TM gap above band 2 of a hexagonal photonic crystal of round rods, with plane group p6mm

Light in the plane of an infinite crystal obeys −∇²E = (2πν)² εE, for the field perpendicular to the plane, where ν is 1 over the vacuum wavelength. The cell is spanned by two unit vectors 120° apart. With centres in fractional coordinates, ε = 12 in discs of radius 0.13 centred at (1/3, 2/3) and (2/3, 1/3); and ε = 1 elsewhere. Bound max ν₂(k) and min ν₃(k) over the Brillouin zone.

Bounds, including that on |k|, are rounded outwards (lower ones down, upper ones up). So are the percentages that bound gap/midgap, which come from the printed bounds on ν.

Wave vectors are listed in the reciprocal basis, so exp(2πi G·r) is periodic for integers G = (h, j), and |G|² = (4/3)[h² + hj + j²]. The discs fill f = 2×π×0.13²/(√3/2) ≈ 0.1226 of the cell. So ε has mean 2.349 and Fourier coefficients 11 × f F S, where F = 2J₁(x)/x at x = 2π|G| × radius, and S is the mean of exp(−2πi G·r) over the centres. These are the first few, with each entry calculated from unrounded values:

G | G² | x | F | S | coefficient
(1, 0) | 4/3 | 0.94 | 0.893 | −0.5 | −0.602
(1, 1) | 4 | 1.63 | 0.702 | 1 | 0.946
(2, 0) | 16/3 | 1.89 | 0.616 | −0.5 | −0.416
(2, 1) | 28/3 | 2.50 | 0.399 | −0.5 | −0.269
(3, 0) | 12 | 2.83 | 0.283 | 1 | 0.381
(2, 2) | 16 | 3.27 | 0.143 | 1 | 0.193
(3, 1) | 52/3 | 3.40 | 0.105 | −0.5 | −0.071

Write [g] for a function's matrix in the kept plane waves. Ritz's method, with [ε], gives upper bounds. By Cauchy–Schwarz, multiplication by a positive g is at least the operator that is [1/g]⁻¹ on those waves and 0 on the rest. Apply that to g = c − ε, with a constant c > 12. The omitted waves then decouple and see ε = c. So replacing [ε] by c − [1/g]⁻¹ gives lower bounds, so long as each omitted wave has |k + G|² ≥ cν².

For example, at k = (1/2, 0) keep the two waves with |k + G|² = 1/3, the next having 1. The better standing wave puts 0.1226 + 0.0547 of its square in the discs, so ν₁² ≤ (1/3)/(0.1773×12 + 0.8227×1), or ν₁ ≤ 0.337. For ν = 0.244, c ≈ 16.80, and the replacement's larger eigenvalue is c − 1/(0.1773×0.20833 + 0.8227×0.063291) ≈ 5.565, at most |k|²/ν² ≈ 5.599. So ν₁ ≥ 0.244 there.

Symmetry and time reversal leave 1/12 of the zone, a triangle with corners Γ = (0, 0), M = (1/2, 0) and K = (1/3, 1/3). There |k| ≤ 0.667, so c = (least omitted |G| − 0.667)²/0.82², rounded down, serves up to ν = 0.82. Where a coarse search puts the edges:

waves | next G² | c | ν₂ at Γ | ν₃ at K | time
13 | 16/3 | 4.01 | ≤ 0.477, no lower bound | ≤ 0.615, no lower bound | 3 ms
43 | 52/3 | 18.1 | [0.426, 0.448] | [0.566, 0.602] | 8 ms
121 | 48 | 58.3 | [0.4431, 0.4461] | [0.5940, 0.5976] | 36 ms
349 | 388/3 | 170 | [0.44532, 0.44586] | [0.59654, 0.59720] | 0.4 s

With 349 waves, the symmetry points and corners have:

k | vacuum ν² | ν₂ | ν₃
Γ | 0, 4/3 (×6) | [0.445, 0.446] | [0.769, 0.770]
M | 1/3 (×2), 1 (×2) | [0.362, 0.364] | [0.638, 0.640]
K | 4/9 (×3) | [0.349, 0.350] | [0.596, 0.598]

The quadratic form is convex in k. So on a triangle, the top Ritz value in the centre's two lowest states is greatest at a corner, and bounds ν₂ from above. Five triangles give ν₂ ≤ 0.4501:

corners | its ν there
Γ, (1/8, 0), (1/12, 1/12) | 0.4501, 0.4416, 0.4408
(1/12, 1/12), (1/4, 0), (1/6, 1/6) | 0.4424, 0.4276, 0.4207
(1/8, 0), (1/4, 0), (1/12, 1/12) | 0.4416, 0.4279, 0.4409
(1/6, 1/6), M, K | 0.4340, 0.3786, 0.3777
(1/4, 0), M, (1/6, 1/6) | 0.4287, 0.3761, 0.4285

For ν₃, take the lower-bound form, replace it by its tangent in k at the centre, and add a large penalty, of rank two, on its own two lowest states there. The least eigenvalue is then at most ν₃², and concave in k, so it's least at a corner. Five triangles give ν₃ ≥ 0.5643:

corners | its ν there
Γ, M, (1/6, 1/6) | 0.7259, 0.5643, 0.6629
(1/6, 1/6), (1/3, 1/12), (1/4, 1/4) | 0.6639, 0.6393, 0.6117
(1/4, 1/4), (1/3, 1/12), K | 0.6155, 0.6315, 0.5748
(1/3, 1/12), (5/12, 1/6), K | 0.6301, 0.6128, 0.5743
(1/3, 1/12), M, (5/12, 1/6) | 0.6380, 0.6328, 0.6092

Now bisect the worst cell repeatedly, each half keeping its parent's bound if that is better.

triangles | max ν₂ ≤ | min ν₃ ≥ | gap/midgap ≥ | time
1 + 1 | 0.5101 | 0.5215 | 2.2% | 78 ms
5 + 5 | 0.4501 | 0.5643 | 22.5% | 0.6 s
20 + 20 | 0.4459 | 0.5963 | 28.8% | 2.5 s
20 + 80 | 0.4459 | 0.5965 | 28.8% | 7.8 s

So 0.4459 < ν < 0.5965 has no TM mode. Conversely ν₂ ≥ 0.44532 at Γ and ν₃ ≤ 0.5972 at K, which encloses both edges and limits the ratio to 29.2%. Before rounding, the cutoff's uncertainty in those two levels makes up nearly all of the enclosures' combined width. Those two Ritz states hold 95% and 32% of their electric energy where ε = 12.

TE modes fill this gap: band 1 runs from 0 at Γ to above 0.551 at K and band 2 runs from below 0.537 at M to above 0.77 at Γ.

With 151 waves and other sizes:

radius | max ν₂ | min ν₃
0.115 | [0.471, 0.477] | [0.621, 0.625]
0.125 | [0.451, 0.456] | [0.603, 0.608]
0.135 | [0.434, 0.438] | [0.582, 0.587]
0.145 | [0.418, 0.422] | [0.559, 0.565]

Raising ε anywhere lowers every frequency, so 0.477 < ν < 0.559 stays free of TM modes even if each radius errs independently by up to 0.015.